Certifying the spin gap of an acyclic C₁₂H₁₄ non-Kekulé diradical in the Hubbard model

The molecule is C₁₂H₁₄, with the SMILES [CH2]C(C=C)=CC([CH2])=C(C=C)C=C. Its 12 carbons, numbered in that order, have one π orbital each, and the 11 bonds are 1–2–3–4, 5–6–7, 8–9–10, 11–12, 2–5, 6–8 and 8–11. The Hamiltonian is H = −t Σ hᵢⱼ + U Σ nᵢ↑nᵢ↓, where hᵢⱼ = Σσ (c†ᵢσ cⱼσ + h.c.) hops along a bond. Here t = 1 and U = 1, so energies are in units of t.

For 12 π electrons in this finite lattice model, E(S) is the lowest energy with total spin S. Which spin lies lowest, and by how much?

Bounds are rounded outwards (lower ones down, upper ones up). Gaps and ratios come from the rounded numbers.

The Hückel levels are ±2.187, ±1.813, ±1.203, ±1, ±0.695 and 0 (twice), so 12 free electrons leave an open shell, with two in the two orbitals at 0. That level is spanned by |1⟩ − |5⟩ + |7⟩ and |1⟩ − |5⟩ + |8⟩ − |10⟩ − |12⟩. Atoms 1, 3, 5, 7, 8, 10 and 12 form one sublattice, against five in the other, so Lieb's theorem gives S = 1, but not the size of the gap. The table has the first four of the seven possible spins.

S | multiplets | free electrons | E(S) ≤ (Lanczos vector)
0 | 226,512 | −13.80 | −11.133
1 | 382,239 | −13.80 | −11.220
2 | 196,625 | −12.41 | −10.123
3 | 44,044 | −10.41 | −8.489

The trial states suggest Δ = E(0) − E(1) ≈ 0.087, but a positive lower bound on Δ needs a lower bound on E(0) above −11.220. We minimize ⟨H⟩ over moments for which ⟨A†B⟩ is a positive semidefinite matrix, and verify the dual solution in interval arithmetic. The sector enters as ⟨A†Z⟩ = 0 for Z = Σnᵢ − 12 and the total Sᶻ − S and S⁺, which annihilate a multiplet's top state. Moments are averaged over particle–hole conjugation and the symmetry (9↔11, 10↔12). Rung 0 draws A and B from 1, cᵢσ, nᵢ, nᵢ↑nᵢ↓, cᵢ↑cᵢ↓ and the spins Sᵢ, and each later rung adds a family, all together with adjoints, spin-rotated images and i ↔ j.

rung | added | moments | seconds | E(0) ≥ | E(1) ≥ | Δ ≥ | Δ ≤
0 | – | 227 and 402 | 0.2 | −13.797 | −13.797 | −2.577 | 2.664
1 | nᵢ↓cᵢ↑ on the 12 atoms | 296 and 544 | 0.3 | −11.560 | −11.358 | −0.340 | 0.225
2 | Sᶻᵢcⱼ↑ + S⁻ᵢcⱼ↓ on the 11 bonds | 514 and 1013 | 1.3 | −11.346 | −11.276 | −0.126 | 0.143
3 | Sᶻᵢcₖ↑ + S⁻ᵢcₖ↓ on the 13 pairs i, k two bonds apart | 938 and 1923 | 5.1 | −11.288 | −11.253 | −0.068 | 0.120
4 | nᵢcⱼ↑ on the 11 bonds | 1383 and 2875 | 18 | −11.281 | −11.246 | −0.061 | 0.113
5 | c†ᵢσ cⱼσ′ and cᵢσ cⱼσ′ on the 11 bonds | 1617 and 3405 | 24 | −11.274 | −11.245 | −0.054 | 0.112

No rung proves Δ > 0: the last leaves 0.141 between the bounds on E(0), which is 1.6 times the expected gap. The differences of each rung's two lower bounds, −0.202, −0.070, −0.035, −0.035 and −0.029 from rung 1 on, are only estimates, and rungs 1, 2, 3, 4 and 5 have the sign opposite to the trial states'.

Fixing Sᶻ = 0 alone could never prove this order, since the triplet has such a component too. At rung 3 the bound with no condition on the spin is −11.306, against −11.288 for S = 0.

Some uncertified moments at rung 5, beside the symmetry-averaged trial states', are:

moment | S = 0, optimum | S = 0, trial | S = 1, optimum | S = 1, trial
⟨Sᶻ₁⟩ | 0.000 | 0.000 | 0.208 | 0.207
⟨Sᶻ₂⟩ | 0.000 | 0.000 | −0.026 | −0.030
⟨Sᶻ₃⟩ | 0.000 | 0.000 | 0.008 | 0.008
⟨Sᶻ₄⟩ | 0.000 | 0.000 | −0.014 | −0.019
⟨Sᶻ₅⟩ | 0.000 | 0.000 | 0.196 | 0.202
⟨Sᶻ₆⟩ | 0.000 | 0.000 | −0.032 | −0.036
⟨Sᶻ₇⟩ | 0.000 | 0.000 | 0.261 | 0.263
⟨Sᶻ₈⟩ | 0.000 | 0.000 | 0.148 | 0.153
⟨h₁₂⟩ | 1.351 | 1.349 | 1.381 | 1.397
⟨h₂₃⟩ | 0.796 | 0.783 | 0.794 | 0.781
⟨h₂₅⟩ | 1.117 | 1.124 | 1.083 | 1.080
⟨h₃₄⟩ | 1.777 | 1.784 | 1.774 | 1.786
⟨h₅₆⟩ | 1.058 | 0.986 | 1.052 | 1.047
⟨h₆₇⟩ | 1.310 | 1.503 | 1.314 | 1.325
⟨h₆₈⟩ | 0.880 | 0.736 | 0.880 | 0.877
⟨h₈₉⟩ | 1.036 | 1.061 | 1.014 | 1.010
electrons per orbital at −1.000 | 1.972 | 1.972 | 1.972 | 1.973
electrons per orbital at −0.695 | 1.960 | 1.956 | 1.951 | 1.962
electrons per orbital at 0.000 | 1.000 | 1.000 | 1.000 | 1.000
electrons per orbital at 0.695 | 0.040 | 0.044 | 0.049 | 0.038

For other values of U the first rungs give these lower bounds on Δ.

U | E(1) ≤ | E(0) ≤ | difference | rung 1 | rung 2 | rung 3
2 | −9.142 | −9.012 | 0.130 | −0.661 | −0.249 | −0.138
4 | −6.282 | −6.146 | 0.136 | −1.062 | −0.403 | −0.201
8 | −3.604 | −3.512 | 0.092 | −1.097 | −0.384 | −0.140
16 | −1.879 | −1.829 | 0.050 | −0.743 | −0.231 | −0.055